Overlapping pair projectors on a graph of six sites and nine bonds

Each site has d states, and Pᵢⱼ projects two sites on the pair state (i,j) = Σₖ|kk⟩/√d. Enclose the lowest eigenvalue E₀ of
  (a) H = −3P₁₂ − 3P₂₃ − 3P₂₄ − 2P₂₅ − 2P₃₄ − 2P₃₅ − 2P₄₅ − 2P₄₆ − 2P₅₆, with d = 5
  (b) H = −2P₁₂ − 2P₂₃ − 2P₂₄ − 2P₂₅ − P₃₄ − P₃₅ − P₄₅ − P₄₆ − P₅₆, with d = 3
  (c) H = −4P₁₂ − 2P₂₃ − 2P₂₄ − 2P₂₅ − 4P₃₄ − 4P₃₅ − 3P₄₅ − 2P₄₆ − 2P₅₆, with d = 4

Bounds, including intermediate ones, are rounded outwards (lower ones down, upper ones up). Percentages come from the rounded numbers as printed.

(a) Giving each term its own lowest eigenvalue, E₀ ≥ −21. Two projectors that share a site obey PP′P = P/d², so their ranges overlap by 1/d. Divide each bond's coupling into weights w for its two ends. Around one site, Σ wP is then at most the top eigenvalue of the Gram matrix with diagonal w and other entries √(ww′)/d. That matrix is diagonal plus rank one, so a number λ, no less than any w, is at least that eigenvalue if Σ w/(dλ − (d − 1)w) ≤ 1. Split −H into the left sides of
  3P₁₂ + (5/2)P₂₃ + 2P₂₄ + (3/2)P₂₅ ≤ 3.81, as 3/7.05 + 2.5/9.05 + 2/11.05 + 1.5/13.05 ≤ 0.9978
  (1/2)P₂₃ + (1/2)P₃₄ + (1/2)P₃₅ ≤ 0.7, as 0.5/1.5 + 0.5/1.5 + 0.5/1.5 = 1
  P₂₄ + (3/2)P₃₄ + P₄₅ + (3/2)P₄₆ ≤ 2.08, as 1/6.4 + 1.5/4.4 + 1/6.4 + 1.5/4.4 ≤ 0.9944
  (1/2)P₂₅ + (3/2)P₃₅ + P₄₅ + (3/2)P₅₆ ≤ 1.99, as 0.5/7.95 + 1.5/3.95 + 1/5.95 + 1.5/3.95 ≤ 0.9905
  (1/2)P₄₆ + (1/2)P₅₆ ≤ 0.6, as 0.5/1 + 0.5/1 = 1
So E₀ ≥ −9.18.

For an upper bound, take a + b with a = (1,2)(3,4)(5,6), b = (1,2)(3,5)(4,6). Two such products, drawn together, form loops, and overlap by d^(loops − pairs). Pᵢⱼ multiplies that by 1 if i and j are an odd number of steps apart on a loop, by 1/d if an even number, and by 1/d² if on different loops. So
  ⟨a|H|a⟩ = −(7 + 14/25) = −189/25
  ⟨a|b⟩ = 1/5, ⟨a|H|b⟩ = −(1/5)(11 + 2/5 + 8/25) = −293/125
  ⟨b|H|b⟩ = −(7 + 14/25) = −189/25
and ⟨H⟩ = [−189/25 + 2·(−293/125) − 189/25]/[1 + 2·(1/5) + 1] = −619/75 ≤ −8.2533.

Hence −9.18 ≤ E₀ ≤ −8.2533, a gap of 13% of the trial energy's depth below the spectrum's mean (at −21/25).

(b) Term by term, E₀ ≥ −13. Split −H into the left sides of
  2P₁₂ + 2P₂₃ + (3/2)P₂₄ + (3/2)P₂₅ ≤ 3.54, as 2/6.62 + 2/6.62 + 1.5/7.62 + 1.5/7.62 ≤ 0.9980
  (1/2)P₂₄ + P₃₄ + (1/2)P₄₅ + P₄₆ ≤ 1.58, as 0.5/3.74 + 1/2.74 + 0.5/3.74 + 1/2.74 ≤ 0.9974
  (1/2)P₂₅ + P₃₅ + (1/2)P₄₅ + P₅₆ ≤ 1.58, as 0.5/3.74 + 1/2.74 + 0.5/3.74 + 1/2.74 ≤ 0.9974
So E₀ ≥ −67/10 = −6.7.

For an upper bound, take 2a + 2b + c with a = (1,2)(3,4)(5,6), b = (1,2)(3,5)(4,6), c = (1,3)(2,4)(5,6). So
  ⟨a|H|a⟩ = −(4 + 9/9) = −5
  ⟨a|b⟩ = 1/3, ⟨a|H|b⟩ = −(1/3)(6 + 1/3 + 6/9) = −7/3
  ⟨a|c⟩ = 1/3, ⟨a|H|c⟩ = −(1/3)(6 + 2/3 + 5/9) = −65/27
  ⟨b|H|b⟩ = −(4 + 9/9) = −5
  ⟨b|c⟩ = 1/9, ⟨b|H|c⟩ = −(1/9)(10 + 3/3) = −11/9
  ⟨c|H|c⟩ = −(3 + 10/9) = −37/9
and ⟨H⟩ = [4·(−5) + 8·(−7/3) + 4·(−65/27) + 4·(−5) + 4·(−11/9) − 37/9]/[4 + 8·(1/3) + 4·(1/3) + 4 + 4·(1/9) + 1] = −2087/363 ≤ −5.7493.

Hence −6.7 ≤ E₀ ≤ −5.7493, a gap of 22% of the trial energy's depth below the spectrum's mean (at −13/9). Numerically (uncertified) E₀ ≈ −6.4795, so the upper bound has 77% of the slack.

(c) Term by term, E₀ ≥ −25. Split −H into the left sides of
  4P₁₂ + (3/2)P₂₃ + (3/2)P₂₄ + (3/2)P₂₅ ≤ 4.5, as 4/6 + 1.5/13.5 + 1.5/13.5 + 1.5/13.5 = 1
  (1/2)P₂₃ + 2P₃₄ + 2P₃₅ ≤ 2.57, as 0.5/8.78 + 2/4.28 + 2/4.28 ≤ 0.9916
  (1/2)P₂₄ + 2P₃₄ + (3/2)P₄₅ + 2P₄₆ ≤ 2.87, as 0.5/9.98 + 2/5.48 + 1.5/6.98 + 2/5.48 ≤ 0.9950
  (1/2)P₂₅ + 2P₃₅ + (3/2)P₄₅ + 2P₅₆ ≤ 2.87, as 0.5/9.98 + 2/5.48 + 1.5/6.98 + 2/5.48 ≤ 0.9950
So E₀ ≥ −12.81.

For an upper bound, take a + b with a = (1,2)(3,4)(5,6), b = (1,2)(3,5)(4,6). So
  ⟨a|H|a⟩ = −(10 + 15/16) = −175/16
  ⟨a|b⟩ = 1/4, ⟨a|H|b⟩ = −(1/4)(16 + 3/4 + 6/16) = −137/32
  ⟨b|H|b⟩ = −(10 + 15/16) = −175/16
and ⟨H⟩ = [−175/16 + 2·(−137/32) − 175/16]/[1 + 2·(1/4) + 1] = −12.175.

Hence −12.81 ≤ E₀ ≤ −12.175, a gap of 6.0% of the trial energy's depth below the spectrum's mean (at −25/16). Numerically E₀ ≈ −12.5215, so the upper bound has 55% of the slack.